Choosing moments to bound the energy of catechol in the Hubbard model

The molecule is C₆H₆O₂, with the SMILES Oc1ccccc1O. Its eight heavy atoms, numbered in that order, have one π orbital each, and the eight bonds are 1–2–…–8 and 2–7. The Hamiltonian is H = −t Σ hᵢⱼ + Σ εᵢnᵢ + U Σ nᵢ↑nᵢ↓, where hᵢⱼ = Σσ (c†ᵢσ cⱼσ + h.c.) hops along a bond. Here t = 1 and U = 8, so energies are in units of t. The site energy εᵢ is −6 on oxygens 1 and 8, and 0 elsewhere.

E₀ is the lowest energy of this finite lattice model with 10 π electrons. Which of 11 families of constraints raise a lower bound on it most?

Bounds are rounded outwards (lower ones down, upper ones up), and in the table of candidates, shares between 1.5% and 2% are rounded down. Unless stated otherwise, gaps and percentages come from the printed numbers.

The Hückel levels are −6.1987, −6.1433, −1.9286, −0.9691, −0.8977, 1.0250, 1.0681 and 2.0444, so 10 free electrons close a shell below a gap of 1.9227, at a total of −32.27. With the interaction, the best determinant found, which breaks spin symmetry with |n↑ − n↓| up to 0.94, gives E₀ ≤ −9.80224, and a Lanczos vector of spin 0 over 3136 determinants gives E₀ ≤ −10.38588. Their difference, 0.58364, serves as the correlation energy.

A ground state makes the matrix ⟨A†B⟩ positive semidefinite for A, B in any list of operators, and has ⟨A†(Σnᵢ − 10)⟩ = 0, so the least ⟨H⟩ under these conditions is a lower bound. The first list has 1, cᵢσ, nᵢ, nᵢ↑nᵢ↓, cᵢ↑cᵢ↓, the spins Sᵢ and their adjoints. Averaging over spin rotations and the symmetry (1↔8, 2↔7, 3↔6, 4↔5) leaves 116 unknown moments, and the bound is −16.27319. No state has the optimal moments found. They make atom 2 empty, single and double with probabilities p₀ = 0.000, p₁ = 1.000 and p₂ = 0.000, for which Cauchy–Schwarz limits √(⟨h₁₂⟩² + ⟨h₂₃⟩² + ⟨h₂₇⟩²) to √(8p₁)(√p₀ + √p₂) = 0.00, yet they have √(0.273² + 1.323² + 1.307²) = 1.88.

At atom 2 the equations of motion are
  [c₂↑, H] = −c₁↑ − c₃↑ − c₇↑ + 8n₂↓c₂↑,
  [n₂↓c₂↑, H] = 8n₂↓c₂↑ − (n₂↓c₁↑ − S⁻₂c₁↓ + c†₁↓c₂↑c₂↓) − (n₂↓c₃↑ − S⁻₂c₃↓ + c†₃↓c₂↑c₂↓) − (n₂↓c₇↑ − S⁻₂c₇↓ + c†₇↓c₂↑c₂↓).
They suggest some of these 11 candidates, each taken together with adjoints, spin-rotated images and i ↔ j:
- Hubbard operators: nᵢ↓cᵢ↑ on the 8 atoms
- bond hops: c†ᵢσ cⱼσ′ on the 8 bonds
- bond pairs: cᵢσ cⱼσ′ on the 8 bonds
- spin-dressed electrons: Sᶻᵢcⱼ↑ + S⁻ᵢcⱼ↓ on the 8 bonds
- charge-dressed electrons: nᵢcⱼ↑ on the 8 bonds
- pair-dressed holes: c†ⱼ↓cᵢ↑cᵢ↓ on the 8 bonds
- spin-3/2 operators: S⁺ᵢcⱼ↓ on the 8 bonds
- spin twists: Sᵢ×Sⱼ on the 8 bonds
- distant spin dressings: Sᶻᵢcₖ↑ + S⁻ᵢcₖ↓ on the 10 pairs i, k two bonds apart
- distant charge dressings: nᵢcₖ↑ on the 10 pairs i, k two bonds apart
- three-site operators: the spin-½ parts of c†cc, one factor per atom, on the 10 connected triples

Each round tries every candidate left. The table gives the share of the remaining gap that it closes, and the best is kept. A row ends when its family is kept. We stop after five rounds. Figures for sets whose bounds aren't printed use unrounded values.

candidate | round 1 | round 2 | round 3 | round 4 | round 5
Hubbard operators | 89%
bond hops | 86% | 4% | 14% | 3% | 3%
bond pairs | 69% | 0% | 0% | 0% | 1.5%
spin-dressed electrons | 0% | 56%
charge-dressed electrons | 79% | 27% | 5% | 7% | 16%
pair-dressed holes | 62% | 4% | 3% | 4% | 7%
spin-3/2 operators | 0% | 0% | 31% | <0.1% | <0.1%
spin twists | 0% | 0% | 29% | <0.1% | <0.1%
distant spin dressings | 0% | 17% | 49%
distant charge dressings | 1% | 1% | 2% | 4% | 8%
three-site operators | 0% | 12% | 42% | 16%

round | added | moments | largest block | seconds for the kept set | E₀ ≥ | gap/correlation energy
1 | Hubbard operators | 160 | 8 | 0.1 | −11.02263 | 109%
2 | spin-dressed electrons | 310 | 16 | 0.2 | −10.66467 | 48%
3 | distant spin dressings | 614 | 26 | 0.8 | −10.52705 | 24%
4 | three-site operators | 2142 | 56 | 20 | −10.50511 | 20%
5 | charge-dressed electrons | 2582 | 64 | 33 | −10.48578 | 17%

The spin-dressed electrons work together with the Hubbard operators: they raise the bound by under 0.001 in round 1, but by 0.35796 in round 2. Once the Hubbard operators are in, the gain from bond hops falls from 5.072 to 0.026. Leaving one family out of the final set multiplies its gap by 2.2 (Hubbard operators), 2.8 (spin-dressed electrons), 1.23 (distant spin dressings), 1.31 (three-site operators) and 1.19 (charge-dressed electrons).

Here are some uncertified moments of the optima found, beside the symmetry-averaged trial state's. Spin correlations are left out where the energy needn't fix them yet.

moment | round 1 | round 2 | round 5 | trial state
⟨n₁⟩ | 1.956 | 1.968 | 1.970 | 1.971
⟨n₂⟩ | 1.017 | 1.022 | 1.023 | 1.022
⟨n₃⟩ | 1.013 | 1.007 | 1.006 | 1.005
⟨n₄⟩ | 1.014 | 1.003 | 1.002 | 1.001
⟨n₁↑n₁↓⟩ | 0.956 | 0.968 | 0.970 | 0.971
⟨n₂↑n₂↓⟩ | 0.057 | 0.065 | 0.064 | 0.063
⟨n₃↑n₃↓⟩ | 0.052 | 0.046 | 0.045 | 0.043
⟨n₄↑n₄↓⟩ | 0.054 | 0.043 | 0.041 | 0.040
⟨h₁₂⟩ | 0.410 | 0.343 | 0.333 | 0.329
⟨h₂₃⟩ | 0.764 | 0.720 | 0.684 | 0.660
⟨h₂₇⟩ | 0.741 | 0.720 | 0.681 | 0.657
⟨h₃₄⟩ | 0.787 | 0.716 | 0.683 | 0.656
⟨h₄₅⟩ | 0.787 | 0.712 | 0.682 | 0.656
⟨S₁·S₂⟩ | – | −0.006 | −0.005 | −0.004
⟨S₂·S₃⟩ | – | −0.473 | −0.411 | −0.406
⟨S₂·S₇⟩ | – | −0.456 | −0.397 | −0.391
⟨S₃·S₄⟩ | – | −0.490 | −0.424 | −0.417

The mean occupations per one-electron orbital, each rounded on its own, are:

level | round 1 | round 2 | round 5 | trial state
−6.1987 | 1.998 | 1.996 | 1.996 | 1.997
−6.1433 | 1.995 | 1.994 | 1.996 | 1.997
−1.9286 | 1.736 | 1.648 | 1.604 | 1.598
−0.9691 | 1.448 | 1.441 | 1.431 | 1.397
−0.8977 | 1.429 | 1.448 | 1.438 | 1.404
1.0250 | 0.554 | 0.563 | 0.571 | 0.605
1.0681 | 0.547 | 0.555 | 0.566 | 0.601
2.0444 | 0.293 | 0.354 | 0.398 | 0.402

With the multipliers checked in interval arithmetic, the families kept give −10.48578 ≤ E₀ ≤ −10.38588.